A donor with 31 nuclei, in a field

An electron spin 1/2 has H = 40 Sᶻ + Σ A S·I (model values, MHz) with 1 × ³¹P (I = 1/2, A = 30), 6 × ²⁹Si (I = 1/2, A = 5) and 24 × ²⁹Si (I = 1/2, A = 1). Bound the lowest energy E at M = Sᶻ + Σ Iᶻ = −11, 0 and 5.

Bounds are rounded outwards (lower ones down, upper ones up), and the pieces' minima and the coefficients in Hψ/ψ are rounded down. Gains and percentages come from the printed bounds.

A star of bonds has no sign problem, so by Perron–Frobenius each group's total spin K is maximal in the lowest state, K = (1/2, 3, 12). Give each a piece A S·K + βSᶻ − μm, with m = Sᶻ + Kᶻ. These sum to H − μM if Σβ = 40 + 2μ, and then E ≥ μM + the sum of their minima. Their lower Breit–Rabi levels are −A/4 − μm − ½√(A²(K+½)² + 2Aβm + β²), or AK/2 ± β/2 − μm in the stretched states m = ±(K+½). With μ = 0, β = (37, 3, 0) gives E ≥ −31.318 − 11.128 − 6.500 = −48.946 at every M.

Barta's bound is E ≥ min Hψ/ψ for any ψ > 0, with the off-diagonal elements made negative. View a group as 2K qubits with n up, and take ψ = Π zⁿ. To the diagonal energy, flip-flops add −Σ|A|z(2K − n)/2 with the electron up, and −Σ|A|n/(2z) with it down.

M = −11. The basis state Sᶻ = −1/2, Kᶻ = (1/2, 1, −12) gives E ≤ −(40 + 30×1/2 + 5×1 − 1×12)/2 = −24. With μ = −1.1 the minima are:
  A = 30, β = 15, at m = 0: −7.5 − ½√(30² + 15²) ≥ −24.271
  A = 5, β = 8.8, at m = 1/2: −1.25 + 0.55 − ½√(17.5² + 44 + 8.8²) ≥ −11.041
  A = 1, β = 14, at m = −23/2: −0.25 − 12.65 − ½√(12.5² − 322 + 14²) ≥ −15.650
So E ≥ −24.271 − 11.041 − 15.650 + 12.1 = −38.862. With z = (1.54, 1.24, 0.124), Hψ/ψ is at least:
  electron up, Σn = 4: −44.188 + 38.1n₁ + 5.6n₂ + 0.562n₃, least at (0, 0, 4): −41.94
  electron down, Σn = 5: 1 − 24.741n₁ − 4.517n₂ − 4.533n₃, least at (1, 0, 4): −41.873
So E ≥ −41.94 by Barta. Diagonalizing 20 states certifies [−31.674, −31.673], with ⟨Kᶻ⟩ ≈ (0.33, 0.83, −11.83).

M = 0. The basis state Sᶻ = −1/2, Kᶻ = (1/2, 3, −3) gives E ≤ −(40 + 30×1/2 + 5×3 − 1×3)/2 = −33.5. With μ = −0.4 the minima are:
  A = 30, β = 24, at m = 0: −7.5 − ½√(30² + 24²) ≥ −26.710
  A = 5, β = 3, at m = 3/2: −1.25 + 0.6 − ½√(17.5² + 45 + 3²) ≥ −10.141
  A = 1, β = 12.2, at m = −5/2: −0.25 − 1 − ½√(12.5² − 61 + 12.2²) ≥ −9.062
So E ≥ −26.710 − 10.141 − 9.062 = −45.913. With z = (1.7, 1.7, 1.7), Hψ/ψ is at least:
  electron up, Σn = 15: −72.4 + 40.5n₁ + 6.75n₂ + 1.35n₃, least at (0, 0, 15): −52.15
  electron down, Σn = 16: 1 − 23.824n₁ − 3.971n₂ − 0.795n₃, least at (1, 6, 9): −53.805
So E ≥ −53.805 by Barta. Diagonalizing 28 states certifies [−38.944, −38.943], with ⟨Kᶻ⟩ ≈ (0.41, 2.73, −2.73).

M = 5. The basis state Sᶻ = −1/2, Kᶻ = (1/2, 3, 2) gives E ≤ −(40 + 30×1/2 + 5×3 + 1×2)/2 = −36. With μ = −0.3 the minima are:
  A = 30, β = 27, at m = 0: −7.5 − ½√(30² + 27²) ≥ −27.681
  A = 5, β = 2.4, at m = 5/2: −1.25 + 0.75 − ½√(17.5² + 60 + 2.4²) ≥ −10.144
  A = 1, β = 10, at m = 3/2: −0.25 + 0.45 − ½√(12.5² + 30 + 10²) ≥ −8.260
So E ≥ −27.681 − 10.144 − 8.260 − 1.5 = −47.585. With z = (1.87, 1.87, 3.5), Hψ/ψ is at least:
  electron up, Σn = 20: −99.1 + 43.05n₁ + 7.175n₂ + 2.25n₃, least at (0, 0, 20): −54.1
  electron down, Σn = 21: 1 − 23.022n₁ − 3.837n₂ − 0.643n₃, least at (1, 6, 14): −54.046
So E ≥ −54.1 by Barta. Diagonalizing 28 states certifies [−41.030, −41.029], with ⟨Kᶻ⟩ ≈ (0.43, 2.80, 2.19).

Each bound's distance from the upper end of E's enclosure, relative to that end's gain below the basis state. The last two bounds optimize a log ψ that is quadratic in the n's:
M | gain | pieces | Barta | quadratic, lower | quadratic, upper
−11 | 7.673 | 94% | 134% | −32.06 (5.0%) | −31.656 (0.22%)
0 | 5.443 | 128% | 273% | −39.81 (16%) | −38.916 (0.50%)
5 | 5.029 | 130% | 260% | −41.81 (16%) | −41.011 (0.36%)